Weighted Anderson clusters for the spin-(½, 2, 2) Heisenberg distorted diamond chain

Each cell n ∈ ℤ has spins aₙ, bₙ and cₙ of lengths ½, 2 and 2 (ħ = 1), and

H = Σₙ [aₙ·bₙ + cₙ·aₙ₊₁ + 1.5 bₙ·cₙ + 2 (aₙ·cₙ + bₙ·aₙ₊₁)].

Bound the ground-state energy per cell, e, by sharing each coupling among its copies in a finite cluster, equally and then optimally.

Gaps come from the printed, rounded bounds.

If the translates of K add up to H, then e is at least K's lowest level. All bounds are verified and rounded outwards. On the consecutive sites a₁, b₁, c₁, a₂ (written a₁…a₂), equal shares give

K = a₁·b₁ + c₁·a₂ + (3/2) b₁·c₁ + 2 (a₁·c₁ + b₁·a₂).

For total spin 0, with a₁ + b₁ of length 3/2 or 5/2, the matrix is [[−15/2, −√6/2], [−√6/2, −12]]. The lowest sectors of K begin at −(39 + √105)/4 ≈ −12.312 for total spin 0 (2 multiplets), −10.712 for 1 (4), −7.5 for 2 (4) and −2.637 for 3 (4). So e ≥ −12.312.

On a₁…b₂, equal shares give

K = (1/2) (a₁·b₁ + a₂·b₂) + c₁·a₂ + (3/2) b₁·c₁ + 2 (a₁·c₁ + b₁·a₂).

The lowest sectors of K begin at −8.262 for total spin 0 (4 multiplets), −11.392 for 1 (12), −12.909 for 2 (17) and −11.245 for 3 (16). So e ≥ −12.909.

The lowest multiplet has ⟨a₁·b₁⟩ = 0.91 and ⟨a₂·b₂⟩ = −0.62. To first order, moving part of a positive coupling to a copy with a higher mean raises the level. Optimizing and rounding gives

K = 1.75 a₁·b₁ − 0.75 a₂·b₂ + c₁·a₂ + 1.5 b₁·c₁ + 2 a₁·c₁ + 2 b₁·a₂.

The lowest sectors of K begin at −7.845 for total spin 0, −10.680 for 1, −12.0031 for 2 and −10.632 for 3. So e ≥ −12.004.

Matrix-product states of bond dimension χ give e ≤ −9.797 (χ = 2), −10.800 (χ = 4), −11.134 (χ = 8), −11.200 (χ = 16), −11.207 (χ = 32) and −11.208 (χ = 48). For 7 of the 11 clusters tried, picked by their results, the table has the lower bound with equal shares, that level's total spin, and the bound with optimized shares. A gap is the distance to −11.208 as a fraction of |e| ≈ 11.208.

cluster | spins | states | equal shares | total spin | gap | optimized | gap | time
a₁…a₂ | 4 | 100 | −12.312 | 0 | 9.9% | −12.312 | 9.9% | 0.02 s
a₁…b₂ | 5 | 500 | −12.909 | 2 | 15% | −12.004 | 7.1% | 0.04 s
c₁…a₃ | 5 | 500 | −12.909 | 2 | 15% | −12.004 | 7.1% | 0.03 s
b₁…c₂ | 5 | 1250 | −11.334 | ½ | 1.1% | −11.334 | 1.1% | 0.02 s
a₁…c₂ | 6 | 2500 | −11.874 | 0 | 5.9% | −11.334 | 1.1% | 0.1 s
a₁…a₃ | 7 | 5000 | −11.663 | ½ | 4.1% | −11.295 | 0.78% | 0.1 s
a₁…b₃ | 8 | 25000 | −12.158 | 3/2 | 8.5% | −11.285 | 0.69% | 1 s

So −11.285 ≤ e ≤ −11.208. The lower bound comes from the row a₁…b₃, whose shares are listed below. The cluster a₁…b₂, which cuts c₀·a₁, b₀·a₁ on the left and b₂·c₂, a₂·c₂, b₂·a₃ on the right, leaves an optimized gap of 0.796, which is 6.3 times the 0.126 of b₁…c₂, which cuts a₁·b₁, a₁·c₁ on the left and c₂·a₃, b₂·a₃ on the right. On a₁…c₂ optimizing gains 0.540. With the rest kept equal, reweighting aₙ·bₙ alone recovers 8% of the unrounded gain; bₙ·cₙ alone, 68%; aₙ·cₙ alone, 76% (separate gains need not add up).

On a₁…b₃, the rounded shares below, listed from left to right, prove e ≥ −11.285. At the optimum, some state of the lowest level gives all copies of a term one mean. The means are uncertified.

term | copies' means at equal shares | new shares | common mean at the optimum | trial state
aₙ·bₙ | 0.92, 0.80, −0.96 | 0.12, 1.02, −0.14 | 0.788 | 0.762
cₙ·aₙ₊₁ | 0.69, 0.92 | 0.82, 0.18 | 0.794 | 0.762
bₙ·cₙ | −5.41, −5.51 | 0.6, 0.9 | −5.582 | −5.547
aₙ·cₙ | −1.49, −1.14 | 0.15, 1.85 | −1.121 | −1.103
bₙ·aₙ₊₁ | −1.08, −1.31 | 1.66, 0.34 | −1.127 | −1.103

With coupling J on aₙ·cₙ and bₙ·aₙ₊₁, the cluster a₁…b₂ has these rounded best shares. The upper bounds use χ ≤ 16.

J | equal-share bound | shares of aₙ·bₙ | e ≥ | e ≤
0.5 | −9.973 | 0.6, 0.4 | −9.926 | −9.820
1 | −10.238 | 1, 0 | −9.5 | −9.24999
3 | −15.857 | 2.25, −1.25 | −14.810 | −13.455
4 | −18.837 | 2.5, −1.5 | −17.692 | −15.777